The one-dimensional soft-Coulomb model of [He–Li–H]²⁺

Four electrons on a continuous line repel by w(r) = 1/√(r² + 0.25), in atomic units. Fixed nuclei of charges 2, 3 and 1 at x = −2.25, 0.75 and 2.25 attract each with v(x) = −2/√((x + 2.25)² + 0.25) − 3/√((x − 0.75)² + 0.25) − 1/√((x − 2.25)² + 0.25). E is the lowest singlet. Nuclear repulsion is not included.

Bounds, including those on v, orbital energies and Onsager's cost, are rounded outwards (lower ones down, upper ones up). Gaps and the percentage recovered come from the printed numbers.

Cutting the line at ±7 with Neumann conditions can only lower E, and v ≥ −0.913 outside. With one, two, three or four electrons out there, their repulsion dropped and the rest bounded as below, the energy is at least −13.158 − 0.913 = −14.071, −9.911 − 2 × 0.913 = −11.737, −5.647 − 3 × 0.913 = −8.386 or −4 × 0.913 = −3.652. So a lower bound for |x| < 7 holds on the whole line, up to −14.071.

At the nuclei, v(−2.25) = −4 − 3/√9.25 − 1/√20.5 = −5.207, v(0.75) = −2/√9.25 − 6 − 1/√2.5 = −7.290 and v(2.25) = −2/√20.5 − 3/√2.5 − 2 = −4.339. Inside the cuts, orbitals 1 to 6 have energies of at least −5.647, −3.985, −3.667, −2.780, −2.085, −1.565. Dropping w gives E ≥ −2 × 5.647 − 2 × 3.985 = −19.264.

Onsager: w is positive definite, so the four electrons with countercharges 1.2, 1.6 and 0.5 at −2.25, 0.75 and 2.25 have energy ≥ 0, self-terms included. In place of their repulsion, v becomes −0.8/√((x + 2.25)² + 0.25) − 1.4/√((x − 0.75)² + 0.25) − 0.5/√((x − 2.25)² + 0.25), at a cost of ½(4 + 1.2² + 1.6² + 0.5²)w(0) + 0.8w(1.5) + 1.92w(3) + 0.6w(4.5) ≤ 9.520. The new levels inside the cuts give E ≥ −2 × 2.410 − 2 × 1.556 − 9.520 = −17.452, recovering 44% of w's effect (about 4.14).

A preliminary trial state gives E ≤ −15.11. Bazley's inequality w ≥ P[P(w + c)⁻¹P]⁻¹P − c holds for any projection P and shift c > 0. If P keeps the orbital products with energy under the cutoff −15.11 + 6c, all others stay at or above −15.11, and a finite matrix gives the bound. Projected singly, the pairs in the orbitals (1,1,2,2), even or odd under exchange, would trade means for harmonic means:
pair | number | ⟨w⟩ | 1/⟨1/(w + 0.2)⟩ − 0.2
(1,1) even | 1 | 1.434 | 1.293
(1,2) odd | 3 | 0.441 − 0.022 ≈ 0.419 | 0.377
(1,2) even | 1 | 0.441 + 0.022 ≈ 0.463 | 0.389
(2,2) even | 1 | 1.168 | 0.889
First order is about −19.264 + 1.434 + 3 × 0.419 + 0.463 + 1.168 ≈ −14.942. The cutoff −13.91 keeps 75 singlets and gives −15.207. The best trial state's main configurations in the first eight orbitals have these uncertified weights.
orbitals | energy | in that matrix's lowest state | in the best trial state
(1,1,2,2) | −2 × 5.647 − 2 × 3.985 = −19.264 | 0.9188 | 0.9087
(1,1,2,4) | −2 × 5.647 − 3.985 − 2.780 = −18.059 | 0.0256 | 0.0258
(1,2,2,3) | −5.647 − 2 × 3.985 − 3.667 = −17.284 | 0.0210 | 0.0228
(1,1,2,6) | −2 × 5.647 − 3.985 − 1.565 = −16.844 | 0.0084 | 0.0104
(1,2,2,4) | −5.647 − 2 × 3.985 − 2.780 = −16.397 | 0.0041 | 0.0059
(1,1,3,3) | −2 × 5.647 − 2 × 3.667 = −18.628 | 0.0039 | 0.0049
(1,1,2,3) | −2 × 5.647 − 3.985 − 3.667 = −18.946 | 0.0063 | 0.0038
all others | – | 0.0119 | 0.0177

Rayleigh–Ritz with walls at ±7 gives upper bounds, and gaps are relative to w's effect, 4.14.
c | cutoff | Neumann states | lower | upper | gap | time
0.2 | −13.91 | 75 | −15.207 | −15.115 | 2.2% | 60 ms
0.5 | −12.11 | 191 | −15.165 | −15.122 | 1.0% | 60 ms
1 | −9.11 | 676 | −15.143 | −15.126 | 0.41% | 0.25 s
At the fixed cutoff −12.11, c = 0.025 gives −15.187, c = 0.25 gives −15.174, c = 0.5 gives −15.165 and c = 0.55 gives only the omitted states' −12.11 − 6 × 0.55 = −15.41. Altogether −15.143 ≤ E ≤ −15.126.

Moving the three nuclei gives:
spacings | nuclear repulsion | that plus E
2, 0.5 | 3w(0.5) + 6w(2) + 2w(2.5) = 7.9375 | [−9.948, −9.928]
2.5, 1 | 3w(1) + 6w(2.5) + 2w(3.5) = 5.6024 | [−10.725, −10.708]
3, 1.5 | 3w(1.5) + 6w(3) + 2w(4.5) = 4.3119 | [−10.832, −10.814]
3.5, 2 | 3w(2) + 6w(3.5) + 2w(5.5) = 3.5144 | [−10.852, −10.821]
4.5, 3 | 3w(3) + 6w(4.5) + 2w(7.5) = 2.5776 | [−10.913, −10.878]